Uncertainty principles compared for a Coulomb-plus-cubic potential in two dimensions

(a) A particle in two dimensions has H = −∇² + V with V = 4r³ − 4/r (ħ²/2m = 1). E₀ is its lowest energy with angular momentum ℓ = 1. Find which inequalities for the kinetic energy T bound E₀, and how well.
(b) As in (a), with V = 4r³ − 6/r.

Bounds are rounded outwards (lower ones down, upper ones up). Gaps and percentages come from the rounded numbers as printed.

(a) Writing ψ = re^(iθ)f(r) makes f a radial function in 4 dimensions, with ∇²f = f″ + 3f′/r and weight r³.

The radial field r^q has divergence (q + 3)r^(q − 1), so Cauchy–Schwarz gives 4T⟨r^(2q)⟩ ≥ (q + 3)²⟨r^(q − 1)⟩². The power means ⟨r^k⟩^(1/k) grow with k.

Hardy, q = −1. T ≥ ⟨1/r²⟩, so H ≥ U = 4r³ − 4/r + 1/r², and
  r²(U + 11/3) = 4r⁵ + 11r²/3 − 4r + 1 = (r − 1/2)²(4r³ + 4r² + 3r + 5/8) + (121/24)(r − 9/22)² ≥ 0
gives E₀ ≥ −11/3 > −3.67.

Coulomb, q = 0. With s = 1/⟨1/r⟩, T ≥ 9/(4s²), while ⟨r³⟩ ≥ s³ and ⟨1/r⟩ = 1/s. So ⟨H⟩ ≥ F = 4s³ − 4/s + 9/(4s²), and
  s²(F − 1/6) = 4s⁵ − s²/6 − 4s + 9/4 = (s − 2/3)²(4s³ + 16s²/3 + 16s/3 + 853/210) + (484/945)(s − 41/44)² ≥ 0
gives E₀ ≥ 1/6 > 0.16.

Heisenberg, q = 1. With s = √⟨r²⟩, T ≥ 4/s². But ⟨1/r⟩ ≥ 1/s points the wrong way for −4/r, so the minimum of 4s³ − 4/s + 4/s², about 3.274, is not shown to be a bound. Numerically it lies above E₀.

Sharing T. A share α holds off the attraction, as αT − 4⟨1/r⟩ ≥ −16/(9α) by q = 0, and the rest uses q = 1, with s = √⟨r²⟩ and T ≥ 4/s². The best share is near 0.53. For α = 1/2 the rest is at least F = 4s³ + 2/s², and
  s²(F − 31/6) = 4s⁵ − 31s²/6 + 2 = (s − 4/5)²(4s³ + 32s²/5 + 192s/25 + 12737/4750) + (98/285)(s − 159/175)² ≥ 0
gives E₀ ≥ −32/9 + 31/6 = 29/18 > 1.61.

Upper bound. The mean energy of any trial state is at least E₀. The state f = e^(−a²r²/2) has ⟨rⁿ⁺²⟩/⟨rⁿ⟩ = (n + 4)/(2a²) and ⟨r⟩ = 3√π/(4a), and kinetic energy 2a². So ⟨H⟩ = 2a² + 15√π/(2a³) − 2√π·a, which has a minimum near a = 1.81, and a = 7/4 gives E₀ ≤ 49/8 + 480√π/343 − 7√π/2 < 2.41.

So 1.61 ≤ E₀ ≤ 2.41, a gap of 12% of the kinetic energy (6.73). Numerically (uncertified) E₀ ≈ 2.279. On the same scale the lower bounds −3.67, 0.16 and 1.61 miss it by 88%, 31% and 9.9%, and the upper by 1.9%.

(b) Hardy, q = −1. T ≥ ⟨1/r²⟩, so H ≥ U = 4r³ − 6/r + 1/r², and
  r²(U + 133/15) = 4r⁵ + 133r²/15 − 6r + 1 = (r − 1/3)²(4r³ + 8r²/3 + 4r/3 + 17/3) + (512/135)(r − 5/16)² ≥ 0
gives E₀ ≥ −133/15 > −8.87.

Coulomb, q = 0. With s = 1/⟨1/r⟩, T ≥ 9/(4s²), while ⟨r³⟩ ≥ s³ and ⟨1/r⟩ = 1/s. So ⟨H⟩ ≥ F = 4s³ − 6/s + 9/(4s²), and
  s²(F + 47/16) = 4s⁵ + 47s²/16 − 6s + 9/4 = (s − 3/5)²(4s³ + 75s²/16 + 25s/6 + 25/4) + 9s⁴/80 + 11s³/600 ≥ 0
gives E₀ ≥ −47/16 > −2.94.

Heisenberg, q = 1. With s = √⟨r²⟩, T ≥ 4/s². But ⟨1/r⟩ ≥ 1/s points the wrong way for −6/r, so the minimum of 4s³ − 6/s + 4/s², about 0.7797, is not shown to be a bound. Numerically it lies above E₀.

Sharing T. A share α holds off the attraction, as αT − 6⟨1/r⟩ ≥ −4/α by q = 0, and the rest uses q = 1, with s = √⟨r²⟩ and T ≥ 4/s². The best share is near 0.72. For α = 2/3 the rest is at least F = 4s³ + 4/(3s²), and
  s²(F − 4) = 4s⁵ − 4s² + 4/3 = (s − 3/4)²(4s³ + 6s² + 27s/4 + 7/4) + (s − 75/128)² + 277/49152 ≥ 0
gives E₀ ≥ −6 + 4 = −2.

Upper bound. The state f = e^(−a²r²/2) has ⟨rⁿ⁺²⟩/⟨rⁿ⟩ = (n + 4)/(2a²) and ⟨r⟩ = 3√π/(4a), and kinetic energy 2a². So ⟨H⟩ = 2a² + 15√π/(2a³) − 3√π·a, which has a minimum near a = 1.98, and a = 2 gives E₀ ≤ 8 + 15√π/16 − 6√π = 8 − 81√π/16 < −0.97.

A more flexible state does better. Take f = (1 + 3r)φ with φ = e^(−4r), so that f′/φ = −12r − 1. Averaging over the normalized φ², ⟨rⁿ⁺¹⟩/⟨rⁿ⟩ = (n + 4)/8, so ⟨1/r⟩ = 8/3, ⟨r⟩ = 1/2, ⟨r²⟩ = 5/16, ⟨r³⟩ = 15/64, ⟨r⁴⟩ = 105/512 and ⟨r⁵⟩ = 105/512. Then
  norm = ⟨9r² + 6r + 1⟩ = 45/16 + 3 + 1 = 109/16
  kinetic = ⟨144r² + 24r + 1⟩ = 45 + 12 + 1 = 58
  potential = ⟨36r⁵ + 24r⁴ + 4r³ − 54r − 36 − 6/r⟩ = 945/128 + 315/64 + 15/16 − 27 − 36 − 16 = −8417/128
and E₀ ≤ (58 − 8417/128)/(109/16) = −993/872 < −1.13.

So −2.00 ≤ E₀ ≤ −1.13, a gap of 10% of the kinetic energy (8.31). Numerically (uncertified) E₀ ≈ −1.280. On the same scale the lower bounds −8.87, −2.94 and −2.00 miss it by 91%, 20% and 8.7%, and the upper bounds −0.97 and −1.13 by 3.7% and 1.8%.